Sum-rule bounds on the polarizability of cyanogen bromide

Cyanogen bromide, BrCN, is linear, in the order Br–C–N along z. It has Br–C = 1.79 Å and C–N = 1.16 Å. Ĥ is the Coulomb Hamiltonian of 10 electrons (38 more are frozen) in 10 orbitals: 12σ² 4π⁴ 5π⁴ of Hartree–Fock (RHF) in aug-cc-pVDZ, and the 5 virtual combinations spanning their coupled response to an electric field along z. Its rounded integrals define a finite-basis problem, not the continuum one. Energies are in Eh, with totals counted from E(RHF) = −2664.680 Eh. The Fock levels are 12σ −0.581 (83% on N), 4π −0.558 (41% on Br), 5π −0.449 (56% on Br), v₁ 0.161, v₂ 0.231 and v₃ 0.383. Percentages are uncertified weights of orbitals on atoms and, below, of vectors in excitations i → a of the RHF determinant (only the largest are listed).

ψ is the lowest of 5068 ¹A₁ states (in C₂v). An excited state n, at ω above it, has strength s = |⟨n|Z|ψ⟩|², where Z sums the electrons' coordinates. Bound α_zz = 2Σs/ω in atomic units, from the sums m_k = Σsωᵏ, which are expectation values in ψ, and a sharp floor under ω. Bounds are rounded outwards. Widths are taken from the printed bounds; other table entries, intermediate steps and diagnostics use unrounded values.

Z takes ψ into 5067 excited ¹A₁ states, as 70% 5π → v₁, 19% 12σ → v₂ and 4.6% 4π → v₃. The lowest (90% 5π → v₁) has ω ≥ Δ = 0.332. Both ψ and Δ come from an untimed diagonalization, and are then verified. The sums are m₀ = 10.3919, m₁ = 5.12266, m₂ = 2.70178 and m₃ = 1.64585. Putting every ω at Δ gives Unsöld's α_zz ≤ 2m₀/Δ = 20.784/0.332 ≈ 62.7. The mean is a₁ = m₁/m₀ = 0.49295, so by convexity α_zz ≥ 20.784/0.49295 ≈ 42.1. With the variance b₁² = m₂/m₀ − a₁² ≈ 0.01699, the worst case is a 2×2 matrix with elements a₁, b₁ and a* that has one level at Δ. That needs a* = 0.332 + 0.01699/(0.49295 − 0.332) ≈ 0.4376, so α_zz ≤ 20.784/(0.49295 − 0.01699/0.4376) ≈ 45.8. From m₃ the true element is a₂ ≈ 1.285, and 20.784/(0.49295 − 0.01699/1.285) ≈ 43.32 is a lower bound again. In general the sums through m_2k fix k Lanczos steps, and α_zz = 2m₀/(a₁ − b₁²/(a₂ − b₂²/…)). As the derivatives of 1/ω alternate in sign, this is too low when cut off after a_k (Gauss), and too high when closed by the a* that puts a pole at Δ (Radau):
k | a_k | b_k | a* | α_zz ≥ | ≤ | width/middle
1 | 0.4929 | 0.1304 | 0.4376 | 42.1 | 45.8 | 8.4%
2 | 1.285 | 0.4446 | 0.5651 | 43.32 | 43.78 | 1.1%
3 | 1.465 | 0.7659 | 0.9842 | 43.46 | 43.59 | 0.30%
4 | 1.924 | 0.8549 | 1.110 | 43.507 | 43.543 | 0.083%
5 | 2.444 | 1.158 | 1.338 | 43.518 | 43.531 | 0.030%

The 5 steps take 100 ms. At k = 2, Gauss puts the rounded strengths 10.13 at 0.472 and 0.26 at 1.306, and Radau 1.29 at 0.332, 8.97 at 0.500 and 0.14 at 1.511. The uncertified spectrum's main lines are 5.86 at 0.439 (82% 5π → v₁), 4.03 at 0.516 (69% 12σ → v₂) and 0.157 at 0.733 (88% 4π → v₃). Radau's pole at Δ gives 18% of its bound, but that level is dark. The upper side has 56% of the unrounded slack. The oscillator strengths sum to 2m₁ = 10.2, against 10 active electrons.

For comparison, coupled Hartree–Fock with all electrons and all of aug-cc-pVDZ gives α_zz = 51.3 (uncertified). At a frequency ν < 0.332, 2/ω becomes 1/(ω − ν) + 1/(ω + ν). At k = 5, the ν² coefficient of α_zz lies in [199.2, 200.4], and α_zz(ν) in:
ν | k = 1 | k = 2 | k = 5
0.1 | [43.9, 48.9] | [45.34, 46.05] | [45.609, 45.636]
0.2 | [50.4, 62.6] | [52.7, 55.1] | [53.34, 53.52]
0.3 | [66.9, 163.2] | [72.4, 98.5] | [74.8, 79.1]